Weighted cluster bounds for the depleted Kondo model on the chain at n = 1

Spin-½ electrons move on an infinite one-dimensional lattice with sites A and B in each cell. Each site i of kind B also has a localized spin ½, labelled i′. Each cell's bonds, with the far end's cell offset in brackets, are A–B, B–A(1). Each site has two bonds.

  H = −Σ_bonds t T_ij + Σ_sites J_K S_i·S_i′,

with T_ij = Σ_σ (c†_iσ c_jσ + h.c.) and S_i the spin at i. Here t = 1; J_K = 0 on A; J_K = 3 on B. There is n = 1 electron per site, and e is the ground-state energy per site. How well do clusters of 2 to 6 sites, and stars, bound e from below?

Bounds are rounded outwards (lower ones down, upper ones up), and levels are rounded down unless marked “about”. Gaps and percentages come from the printed numbers.

Single bonds. Sharing each site's terms equally among its bonds writes H as a sum of two-site operators h.
  2 per cell (1 = A, 2 = B): h = −T_12 + 1.5 S_2·S_2′. With N = 0 to 4 electrons the lowest levels are 0, −0.5625 − 0.0625√337 ≥ −1.7099, −2.1557, −0.5625 − 0.0625√337 ≥ −1.7099 and 0.
The minima add, so e ≥ 2 × (−2.1557)/2 = −2.1557.

Stars. Give each site its own terms and half of each of its bonds. Its neighbours then enter through a single orbital 2, with hopping ½√(Σt²).
  A: Σt² = 2 × 1², so h = −√0.5 T_12, with lowest levels 0, −0.5√2 ≥ −0.7072, −√2 ≥ −1.4143, −0.5√2 ≥ −0.7072 and 0 for N = 0 to 4.
  B: Σt² = 2 × 1², so h = −√0.5 T_12 + 3 S_1·S_1′, with lowest levels 0, −1.125 − 0.125√113 ≥ −2.4538, −2.4959, −1.125 − 0.125√113 ≥ −2.4538 and 0 for N = 0 to 4.
So e ≥ [−1.4143 − 2.4959]/2 = −1.9551.

Upper bounds come from trial states. Uncorrelated sites, filled at random so as to minimize just the on-site terms, have energy −1.125. A Fermi sea among frozen local spins (a net spin of 0.25 per site) gives e ≤ −1.3526. Matrix-product states of bond dimension 16 and 40 give e ≤ −1.6191 and −1.6192, the last with Sᶻ = 1/2 per cell. A gap is the distance from a lower bound to −1.6192, relative to the energy −1.125 + 1.6192 = 0.4942 gained over the uncorrelated sites.

Anderson's clusters. Averaging a ground state over the lattice's symmetries keeps its energy and gives equivalent terms equal means. So if a cluster operator h has the same total coefficient, for each type of term, as one cell of H, then 2e = ⟨h⟩, which is at least the lowest level λ of h over all sectors of particle number and Sᶻ. Particle–hole symmetry makes a chemical potential unnecessary. A cluster's means refer to the lowest state of h, or to a mixture if there are several. The table gives the lower bound on e when each total is shared equally, and when the shares are optimized. Sites are named by position, so B1 is site B of cell 1.
row | sites | bonds | largest sector | equal weights | optimized | gap | seconds
(a) | A0 B0 A1 | 2 | 18 | −1.6638 | −1.6638 | 9.0% | <0.1
(b) | A0 B0 A1 B1 | 3 | 104 | −1.7733 | −1.6638 | 9.0% | 0.2
(c) | A0 B0 A1 B1 A2 | 4 | 325 | −1.6424 | −1.6380 | 3.8% | 0.2
(d) | A0 B0 A1 B1 A2 B2 | 5 | 2136 | −1.7120 | −1.6376 | 3.7% | 4
With equal weights (b) and (d) each lose to some smaller cluster. Optimized, (c) with 5 sites beats every equal-weight row.

Number the sites as listed, from 1. Row (b) has bonds 12 23 34. Its optimized weights round to
  h = −T_12 − T_23 + 3 S_2·S_2′.
With 0, 1, 2, … electrons the lowest levels are about 0.00, −2.93, −3.328, −3.328, −3.328, −3.328, −3.328, −2.93, 0.00. The proved minimum gives e ≥ −3.3276/2 = −1.6638.

Row (c) has bonds 12 23 34 45. In its certificate, h is the sum over rows of the coefficient times the average of the operators.
operators | equal share | mean at equal shares (uncertified) | optimized coefficient, rounded
T_ij, total −2:
  T_12, T_45 | 1/2 | 1.10 | −0.9
  T_23, T_34 | 1/2 | 0.93 | −1.1
The terms that leave no choice add 3(S_2·S_2′ + S_4·S_4′)/2.
The levels are about 0.00, −1.56, −2.94, −3.19, −3.276, −3.276, −3.276, −3.19, −2.94, −1.56, 0.00. The proved minimum gives e ≥ −3.2759/2 ≥ −1.6380. Equal weights let ⟨T_12⟩ exceed ⟨T_23⟩ by 0.17, and the optimum brings both to about 0.99.

Reweighting (c) gains 0.0044, or 19% of its gap at equal weights.

The gap 0.0188 of (c) splits among the terms of H by the difference of their uncertified means:
term | coefficient per site | mean in the bound | in the best trial state | part of the gap
T_ij | −1 | 0.99382 | 0.93752 | 0.0563
S_i·S_i′ on B | 1.5 | −0.42941 | −0.45448 | −0.0376
These approximate parts add up to 0.0187.

Result: −1.6376 ≤ e ≤ −1.6192, a gap of 3.7%. The lower bound comes from row (d), by a separate certificate that is not shown. The best mean-field energy found, −1.3526, is too high by 0.2666 to 0.2850.